Completing the square for a quartic-plus-octic potential in four dimensions

(a) A particle in four dimensions has H = −∇² + V with V = r⁸/2 − 4r⁴ (ħ²/2m = 1). E₀ is its lowest energy with angular momentum ℓ = 1. Bound E₀ from below by factorizing H, and from above by a trial state.
(b) As in (a), with V = 4r⁸ − 4r⁴.
(c) As in (a), with V = 9r⁸ − 4r⁴.

Bounds are rounded outwards (lower ones down, upper ones up). Gaps, and the percentages by which bounds miss, come from the rounded numbers as printed.

(a) Writing ψ = rYf(r), with Y a spherical harmonic, makes f a radial function in 6 dimensions, with ∇²f = f″ + 5f′/r and weight r⁵.

For real W(r), integrating ‖f′ + Wf‖² by parts gives H = A†A + U, with A = d/dr + W and U = V + div W − W², where div W = W′ + 5W/r (it is enough to treat f that vanish near r = 0). As A†A ≥ 0, E₀ ≥ inf U, and a number lies under U if the difference can be written with no negative term.

With W = ar⁴, U = (1/2 − a²)r⁸ − 4r⁴ + 9ar³, and inf U is largest near a = 0.458. For W = r⁴/2,
  div W = 9r³/2 and W² = r⁸/4
  U = r⁸/4 − 4r⁴ + 9r³/2
  U = r⁴(r − 4/3)²(r²/4 + 2r/3 + 4/3) + (64/27)r³(r − 43/32)² + 95r³/432 ≥ 0
so E₀ ≥ 0.

With W = kr⁴ + br² + a/r, U = (1/2 − k²)r⁸ − 2bkr⁶ − (b² + 4)r⁴ + (9k − 2ak)r³ + (7b − 2ab)r + (4a − a²)/r², and inf U is largest near a = 0.293, b = −0.261 and k = 0.706. For W = 7r⁴/10 − r²/4 + 23/(80r),
  div W = 63r³/10 − 7r/4 + 23/(20r²) and W² = 49r⁸/100 − 7r⁶/20 + r⁴/16 + 161r³/400 − 23r/160 + 529/(6400r²)
  U = r⁸/100 + 7r⁶/20 − 65r⁴/16 + 2359r³/400 − 257r/160 + 6831/(6400r²)
  r²(U − 2097/1280) = r¹⁰/100 + 7r⁸/20 − 65r⁶/16 + 2359r⁵/400 − 257r³/160 − 2097r²/1280 + 6831/6400 = (r − 3/2)²[(r − 1)²(r⁶/100 + r⁵/20 + 203r⁴/400 + 43r³/20 + 599r²/256 + 443r/320 + 57/160) + 37r⁴/6400 + 23r³/640] + (189/1024)(r − 6/5)² ≥ 0
so E₀ ≥ 2097/1280 > 1.63.

Upper bound. The mean energy of any trial state is at least E₀. The state f = e^(−ar²/2) has ⟨rⁿ⁺²⟩/⟨rⁿ⟩ = (n + 6)/(2a), and kinetic energy 3a. So ⟨H⟩ = 3a + 180/a⁴ − 48/a², which has a minimum near a = 2.32, and a = 2 gives E₀ ≤ 6 + 45/4 − 12 = 21/4 = 5.25.

So 1.63 ≤ E₀ ≤ 5.25, a gap of 37% of the height above the bottom of the well (9.73). Numerically (uncertified) E₀ ≈ 1.733. On the same scale the lower bounds 0.00 and 1.63 miss it by 18% and 1.1%, and the upper by 36%. In the numerical state, and for the last W, ⟨A†A⟩ makes up 4% of E₀ − 2097/1280 and ⟨U − 2097/1280⟩ the other 96%.

(b) With W = ar, U = 4r⁸ − 4r⁴ − a²r² + 6a, and inf U is largest near a = 2.95. For W = 3r,
  div W = 18 and W² = 9r²
  U = 4r⁸ − 4r⁴ − 9r² + 18
  U − 71/8 = 4r⁸ − 4r⁴ − 9r² + 73/8 = (r² − 1)²(4r⁴ + 8r² + 6) + 2(r² − 5/4)² ≥ 0
so E₀ ≥ 71/8 > 8.8.

Upper bound. The state f = e^(−ar²/2) has ⟨rⁿ⁺²⟩/⟨rⁿ⟩ = (n + 6)/(2a), and kinetic energy 3a. So ⟨H⟩ = 3a + 1440/a⁴ − 48/a², which has a minimum near a = 4.23, and a = 4 gives E₀ ≤ 12 + 45/8 − 3 = 117/8 < 14.7.

A more flexible state does better. Take f = (1 + 7r²)φ with φ = e^(−3r²), so that f′/φ = 8r − 42r³. Averaging over the normalized φ², ⟨rⁿ⁺²⟩/⟨rⁿ⟩ = (n + 6)/12, so ⟨r²⟩ = 1/2, ⟨r⁴⟩ = 1/3, ⟨r⁶⟩ = 5/18, ⟨r⁸⟩ = 5/18, ⟨r¹⁰⟩ = 35/108 and ⟨r¹²⟩ = 35/81. Then
  norm = ⟨49r⁴ + 14r² + 1⟩ = 49/3 + 7 + 1 = 73/3
  kinetic = ⟨1764r⁶ − 672r⁴ + 64r²⟩ = 490 − 224 + 32 = 298
  potential = ⟨196r¹² + 56r¹⁰ − 192r⁸ − 56r⁶ − 4r⁴⟩ = 6860/81 + 490/27 − 160/3 − 140/9 − 4/3 = 2642/81
and E₀ ≤ (298 + 2642/81)/(73/3) = 26780/1971 < 13.6.

So 8.8 ≤ E₀ ≤ 13.6, a gap of 34% of the height above the bottom of the well (14.2). Numerically (uncertified) E₀ ≈ 13.21. On the same scale the lower bound misses it by 31%, and the upper bounds 14.7 and 13.6 by 10% and 2.7%. In the numerical state, ⟨A†A⟩ makes up 26% of E₀ − 71/8 and ⟨U − 71/8⟩ the other 74%.

(c) With W = ar, U = 9r⁸ − 4r⁴ − a²r² + 6a, and inf U is largest near a = 3.65. For W = 4r,
  div W = 24 and W² = 16r²
  U = 9r⁸ − 4r⁴ − 16r² + 24
  U − 61/5 = 9r⁸ − 4r⁴ − 16r² + 59/5 = 9(r⁴ − 3/4)² + (19/2)(r² − 16/19)² + 1/1520 ≥ 0
so E₀ ≥ 61/5 = 12.2.

Upper bound. The state f = e^(−ar²/2) has ⟨rⁿ⁺²⟩/⟨rⁿ⟩ = (n + 6)/(2a), and kinetic energy 3a. So ⟨H⟩ = 3a + 3240/a⁴ − 48/a², which has a minimum near a = 5.11, and a = 5 gives E₀ ≤ 15 + 648/125 − 48/25 = 2283/125 < 18.3.

A more flexible state does better. Take f = (1 + 7r²)φ with φ = e^(−7r²/2), so that f′/φ = 7r − 49r³. Averaging over the normalized φ², ⟨rⁿ⁺²⟩/⟨rⁿ⟩ = (n + 6)/14, so ⟨r²⟩ = 3/7, ⟨r⁴⟩ = 12/49, ⟨r⁶⟩ = 60/343, ⟨r⁸⟩ = 360/2401, ⟨r¹⁰⟩ = 360/2401 and ⟨r¹²⟩ = 2880/16807. Then
  norm = ⟨49r⁴ + 14r² + 1⟩ = 12 + 6 + 1 = 19
  kinetic = ⟨2401r⁶ − 686r⁴ + 49r²⟩ = 420 − 168 + 21 = 273
  potential = ⟨441r¹² + 126r¹⁰ − 187r⁸ − 56r⁶ − 4r⁴⟩ = 25920/343 + 6480/343 − 67320/2401 − 480/49 − 48/49 = 133608/2401
and E₀ ≤ (273 + 133608/2401)/19 < 17.3.

So 12.2 ≤ E₀ ≤ 17.3, a gap of 29% of the height above the bottom of the well (17.4). Numerically (uncertified) E₀ ≈ 16.92. On the same scale the lower bound misses it by 27%, and the upper bounds 18.3 and 17.3 by 7.9% and 2.2%. In the numerical state, ⟨A†A⟩ makes up 20% of E₀ − 61/5 and ⟨U − 61/5⟩ the other 80%.